The transverse-field Ising model on an octagonal prism, at Γ = 4

With Pauli matrices on 16 sites, H = C − Γ Σ Xᵢ and C = Σ J ZᵢZⱼ over 24 bonds:
J = 1 on 1–8, 1–9, 2–3, 2–10, 3–11, 4–5, 4–12, 5–13, 6–7, 6–14, 7–15, 8–16, 9–10, 11–12, 13–14, 15–16
J = −1 on 1–2, 3–4, 5–6, 7–8, 9–16, 10–11, 12–13, 14–15
Bound the lowest energy E₀.

Bounds are rounded outwards (lower ones down, upper ones up), and the values g(b) are rounded down before they are summed. Errors come from the printed bounds.

C is least, −16, in 4 configurations, such as {1,2,5,6,10,11,14,15} down, which frustrates 2–10, 4–12, 6–14, 8–16. So −16 − 16×4 = −80 ≤ E₀ ≤ −64, the energy with every X = 1. Give each site half of its bonds' energy, of size at most ½Σ|J|. Xᵢ anticommutes with that, so E₀ ≥ −16×√(4² + 1.5²) ≥ −68.353.

No off-diagonal element is positive, so E₀ ≥ min Hψ/ψ over configurations, for any ψ > 0 (Barta). Take ψ = r^(C/2) with r = 0.885. If flipping site i raises C by 2bᵢ, then Hψ/ψ = Σ g(bᵢ) with g(b) = −b/2 − 4×0.885ᵇ, which is at least −4.273 at b = 3, −4.04 at 1, −4.02 at −1, −4.271 at −3. The worst configuration at each value of C:
C | configurations | down spins of the worst | Hψ/ψ
−16 | 4 | {1,2,5,6,10,11,14,15} | 8g(3) + 8g(1) ≥ −66.504
−14 | 64 | {3,4,7,8,9,12,13} | 7g(3) + 8g(1) + g(−1) ≥ −66.251
−12 | 416 | {3,4,7,8,9,10,12,13} | 7g(3) + 6g(1) + 3g(−1) ≥ −66.211
−10 | 1472 | {1,2,5,6,9,12,13} | 6g(3) + 7g(1) + 2g(−1) + g(−3) ≥ −66.229
−8 | 3312 | {3,4,7,8,9,10,13,14} | 8g(3) + 8g(−1) ≥ −66.344
−6 | 5440 | {1,2,5,6,9,10,11} | 4g(3) + 8g(1) + 2g(−1) + 2g(−3) ≥ −65.994
−4 | 7520 | {1,2,5,6,9,10,12,13} | 4g(3) + 7g(1) + 2g(−1) + 3g(−3) ≥ −66.225
−2 | 9408 | {2,3,6,7,9,12,13} | 5g(3) + 2g(1) + 7g(−1) + 2g(−3) ≥ −66.127
0 | 10,264 | {1,2,5,6,9,10} | 2g(3) + 8g(1) + 2g(−1) + 4g(−3) ≥ −65.99
2 | 9408 | {1,2,5,6,9,10,13} | 2g(3) + 7g(1) + 2g(−1) + 5g(−3) ≥ −66.221
4 | 7520 | {2,3,6,7,9,10,12,13} | 3g(3) + 2g(1) + 7g(−1) + 4g(−3) ≥ −66.123
6 | 5440 | {1,2,3,6,9,10,13} | g(3) + 5g(1) + 5g(−1) + 5g(−3) ≥ −65.928
8 | 3312 | {1,2,5,6,9,10,13,14} | 8g(1) + 8g(−3) ≥ −66.488
10 | 1472 | {1,4,5,8,9,12,13} | 5g(1) + 4g(−1) + 7g(−3) ≥ −66.177
12 | 416 | {1,4,5,8,9,10,12,13} | 3g(1) + 6g(−1) + 7g(−3) ≥ −66.137
14 | 64 | {1,4,5,8,9,10,13} | g(1) + 8g(−1) + 7g(−3) ≥ −66.097
16 | 4 | {2,3,6,7,9,10,13,14} | 8g(−1) + 8g(−3) ≥ −66.328
So Barta's bound is E₀ ≥ −66.504.

The eigenvector certifies −65.47989 ≤ E₀ ≤ −65.47988. It has mean X ≈ 0.98, and weight ≈ 0.00042 on the 4 minima of C. Optimized Barta and Rayleigh bounds, with sizes counted after symmetry, and errors from that upper end relative to the 1.47988 that it gains below −64:
  log ψ ∝ C (1 parameter): −66.494 (69%) and −65.4757 (0.28%)
  a weight per bond (3 parameters): −66.426 (64%) and −65.4758 (0.28%)
  + ZᵢZⱼ at distance 2 (5 parameters, 0.1 s): −65.696 (15%) and −65.47973 (0.010%)
  + all ZᵢZⱼ (12 parameters, 0.4 s): −65.571 (6.2%) and −65.47985 (<0.01%)
  + any function of each bᵢ (13 parameters, 0.3 s): −65.496 (1.1%) and −65.47988 (<0.01%)
Minimizing ⟨H⟩ subject only to ⟨O†O⟩ ≥ 0 needs no enumeration. It gives −65.503 (1.6%; 37 moments) with O spanned by 1 and single Paulis, −65.503 (1.6%; 79 moments) with bond ZZ too and −65.48013 (0.017%; 517 moments, 1 s) with all bond strings.

The two simple lower bounds at other fields, each retuned, with wC shared out among the sites and the rest bounded by C's minimum:
Γ | w | anticommutation ≥ | r | Barta ≥ | E₀ ≤
0.25 | 0.15 | −18.99 | 0.436 | −17.04 | −16.33
1 | 0.6 | −27.93 | 0.672 | −23.81 | −21.41
3 | 1 | −53.67 | 0.8518 | −51.28 | −49.95
10 | 1 | −161.79 | 0.9514 | −161.01 | −160.59